Five protons and six neutrons in the 0g9/2 shell with a Gaussian force: bounds on the lowest I = 3/2, T = 1/2 level

Five protons and six neutrons occupy one j = 9/2 orbit, a finite basis of 20 states, as in the simplest model of ⁹¹Rh on a ⁸⁰Zr core. In MeV,
H = −2 n₀ − 0.87 n₁ − 1.09 n₂ − 1.2 n₃ − 0.3 n₄ − 1.33 n₅ + 0.16 n₆ − 1.68 n₇ + 0.68 n₈ − 4.2 n₉,
where n_J counts the pairs of angular momentum J = 0, …, 9 (isospin 1 for even J, 0 for odd). The pair energies come, scaled and rounded, from an attraction ∝ exp(−r²/μ²) in even partial waves, and a repulsion half as strong in odd ones, with μ = 1.5 in units of the oscillator length. Bound E, the lowest of the 55 levels with total spin I = 3/2 and isospin T = 1/2.

Bounds are rounded outwards (lower ones down, upper ones up), and the certificate's collected terms down. Gaps and percentages come from the printed numbers.

⟨H⟩ depends only on the mean n_J ≥ 0, so minimizing it under any conditions that every state obeys bounds E from below. There are 11·10/2 = 55 pairs, so E ≥ 55·(−4.2) = −231. Written as a sum over pairs, T² fixes Y = n₀ + n₂ + n₄ + n₆ + n₈ at T(T + 1)/2 + 3·11·9/8 = 75/2. Likewise I² fixes X = 2 n₁ + 6 n₂ + 12 n₃ + 20 n₄ + 30 n₅ + 42 n₆ + 56 n₇ + 72 n₈ + 90 n₉ at I(I + 1) + 11·9·j(j + 1) = 15/4 + 9801/4 = 2454. These sum rules give −115.79, at n₀ = 607/24, n₈ = 293/24 and n₉ = 35/2.

The square of the rank-k multipole operator (k = 2, …, 9) can't be negative. Recoupled into pairs, it is G_k = 11 + 2 Σ R_k(J) n_J ≥ 0, with R_k(J) = −10(−1)^J{9/2 9/2 J; 9/2 9/2 k} (a 6j symbol). The isovector one (k ≥ 1) is G′_k = 33 + 2 (Σ_(J even) − 3 Σ_(J odd)) R_k(J) n_J ≥ 0. The nine holes form pairs too. In a channel of w = 2J + 1 (singlet) or 3(2J + 1) (triplet) states, reordering the operators counts h_J = n_J + w(1 − 2·11/20) ≥ 0 of them, so n₀ ≥ 3/10, n₁ ≥ 3/10, n₂ ≥ 3/2, n₃ ≥ 7/10, n₄ ≥ 27/10, n₅ ≥ 11/10, n₆ ≥ 39/10, n₇ ≥ 3/2, n₈ ≥ 51/10 and n₉ ≥ 19/10. The SO(5) quasi-spin Casimir gives n₀ = [(11 − v)(15 − v)/4 + t(t + 1) − 3/4]/10 at seniority v and reduced isospin t. State counting allows (v, t) = (3, 3/2), (3, 1/2), (5, 3/2), (5, 1/2) and (7, 3/2), with n₀ = 27/10, 12/5, 9/5, 3/2 and 11/10, and two more, down to 3/10, so n₀ ≤ 27/10.

Of these 28 inequalities the minimum violates 17. Each step imposes the violated one that raises the bound most. Only the closest runners-up are named, and bounds come from the unrounded minima.
1. G′₁ = 33 − (198 n₀ − 570 n₁ + 174 n₂ − 450 n₃ + 118 n₄ − 234 n₅ + 30 n₆ + 78 n₇ − 90 n₈ + 486 n₉)/99 is −92.4 there. Imposing G′₁ ≥ 0 gives E ≥ −72.87, at n₀ ≈ 17.35, n₁ ≈ 6.50, n₈ ≈ 20.15 and n₉ ≈ 11.00. In its place, G₉ (which was −40) would give −84.48, G′₃ (which was −60) would give −94.03 and n₀ ≤ 27/10 would give −98.86.
2. G₃ = 11 − (6006 n₀ + 4550 n₁ + 2093 n₂ − 555 n₃ − 2429 n₄ − 2709 n₅ − 1120 n₆ + 1568 n₇ + 2940 n₈ − 1764 n₉)/3003 is −46.8 there. Imposing G₃ ≥ 0 gives E ≥ −60.40, at n₀ ≈ 8.89, n₃ ≈ 7.33, n₆ ≈ 20.31, n₈ ≈ 8.30 and n₉ ≈ 10.17. In its place, n₀ ≤ 27/10 would give −61.90, G₉ (which was −13) would give −63.27 and G′₉ (which was −34) would give −64.14.
3. Imposing n₀ ≤ 27/10 gives E ≥ −57.68, at n₀ = 27/10, n₂ ≈ 9.81, n₃ ≈ 7.33, n₆ ≈ 13.59, n₈ ≈ 11.40 and n₉ ≈ 10.17. In its place, G₇ (which was −23) would give −58.00.
4. Imposing n₇ ≥ 3/2 gives E ≥ −55.53, at n₀ = 27/10, n₂ ≈ 9.29, n₃ ≈ 6.68, n₆ ≈ 14.74, n₇ = 3/2, n₈ ≈ 10.78 and n₉ ≈ 9.32. In its place, G′₂ (which was −15) would give −56.61.
5. G′₂ = 33 + (66 n₀ − 174 n₁ + 43 n₂ − 69 n₃ + n₄ + 57 n₅ − 32 n₆ + 96 n₇ − 12 n₈ − 108 n₉)/33 is −7.8 there. Imposing G′₂ ≥ 0 gives E ≥ −55.05, at n₀ = 27/10, n₂ ≈ 7.330, n₃ ≈ 6.675, n₄ ≈ 9.476, n₆ = 115/44, n₇ = 3/2, n₈ ≈ 15.381 and n₉ ≈ 9.325. In its place, n₅ ≥ 11/10 would give −55.07.
6. G₉ = 11 − (92378 n₀ − 75582 n₁ + 50388 n₂ − 27132 n₃ + 11628 n₄ − 3876 n₅ + 969 n₆ − 171 n₇ + 19 n₈ − n₉)/46189 is −0.916 there. Imposing G₉ ≥ 0 gives E ≥ −54.59, at n₀ = 27/10, n₁ ≈ 0.669, n₂ ≈ 6.44, n₃ ≈ 5.72, n₄ ≈ 12.12, n₅ ≈ 0.267, n₇ = 3/2, n₈ ≈ 16.25 and n₉ ≈ 9.35. In its place, n₁ ≥ 3/10 would give −54.86.
7. G₄ = 11 + (2574 n₀ + 1534 n₁ + 39 n₂ − 1041 n₃ − 1051 n₄ − 51 n₅ + 984 n₆ + 664 n₇ − 1116 n₈ + 324 n₉)/1287 is −8.1 there. Imposing G₄ ≥ 0 gives E ≥ −54.26, at n₀ = 27/10, n₁ ≈ 1.011, n₂ ≈ 7.078, n₃ ≈ 4.635, n₄ ≈ 9.014, n₅ ≈ 1.171, n₆ ≈ 3.967, n₇ = 3/2, n₈ ≈ 14.740 and n₉ ≈ 9.184. In its place, n₆ ≥ 39/10 would give −54.26.
Now all 28 hold. For a certificate, subtract the conditions with rounded multipliers, collect terms, and give all 55 pairs the lowest coefficient:
H ≥ H − 0.3311 G′₁ − 0.1275 G₃ − 0.2182 (27/10 − n₀) − 0.4934 h₇ − 0.1719 G′₂ − 0.658 G₉ − 0.04112 G₄ − 2.844 (Y − 75/2) − 0.008014 (X − 2454)
≥ 100.7754 − 2.8187 n₀ − 2.8186 n₁ − 2.8188 n₂ − 2.8186 n₃ − 2.8188 n₄ − 2.8186 n₅ − 2.8188 n₆ − 2.8185 n₇ − 2.8188 n₈ − 2.8186 n₉
≥ 100.7754 − 55·2.8188 ≥ −54.26.
Leaving out one group at a time, the linear program falls to −68.75 without the G′_k, to −55.80 without the odd-rank G_k, to −54.56 without the hole pairs, to −54.41 without seniority and by just 0.006 (before rounding) without the even-rank G_k.

Trial states in this sector bound E from above. One of greatest G₂, with n_J ≈ 1.33, 1.46, 6.65, 2.55, 7.88, 3.11, 8.17, 3.44, 13.47, 6.93, gives E ≤ −45.16. The best I = 3/2, T = 1/2 vector in 3,005 determinants (0.9 s), with n_J ≈ 1.46, 1.25, 5.84, 2.41, 8.31, 3.05, 9.86, 3.55, 12.02, 7.24, gives E ≤ −46.42. The best vector's excess of 7.84 MeV over −54.26 comes from the certificate's terms (multiplier times value in the unrounded state), led by 0.658·3.13 for G₉ (26%), 0.1719·10.1 for G′₂ (22%), 0.3311·4.90 for G′₁ (21%), 0.4934·2.05 for h₇ (13%) and 0.1275·6.34 for G₃ (10%).

For O of the form a†a†a† (T1) or a†a†a (T2), the three-body terms of O†O + OO† ≥ 0 cancel, which leaves 49 matrix conditions on the n_J, of size ≤ 10. Step 7 violates 31, above all T2 at rank 3/2 and isospin 1/2. That one implies 18 n₀ + 15 n₁ − 6 n₂ − 8 n₃ + 2 n₄ + 28 n₅ + 78 n₆ + 15 n₇ − 62 n₈ + 29 n₉ ≥ 0, where step 7 has −281, and this cut alone gives −54.04. With all 49, a minimum (uncertified) has n_J ≈ 2.70, 1.43, 6.04, 2.60, 7.92, 2.57, 7.54, 3.15, 13.30, 7.75.
conditions | E ≥ | gap | time
sum rules | −115.79 | 894% | <1 ms
linear program | −54.26 | 101% | 4 ms
+ T1 | −51.79 | 69% | 30 ms
+ T2 | −49.73 | 43% | 70 ms
Gaps to the upper bound are shares of the 7.76 MeV of binding below −38.66, the mean energy of all T = 1/2 states. So −49.73 ≤ E ≤ −46.42 MeV, with the lower bound from the T2 row, whose own certificate isn't printed.

For 11 nucleons and I = 3/2, each isospin has its own value of Y, and so its own two lower bounds and upper bound:
T | levels | linear program | + T1, T2 | E ≤
1/2 | 55 | −54.26 | −49.73 | −46.42
3/2 | 47 | −49.71 | −45.21 | −42.16
5/2 | 15 | −41.94 | −37.10 | −33.82
7/2 | 2 | −30.57 | −25.54 | −21.19
This proves that T = 1/2 lies lowest, by at least 1.21 MeV.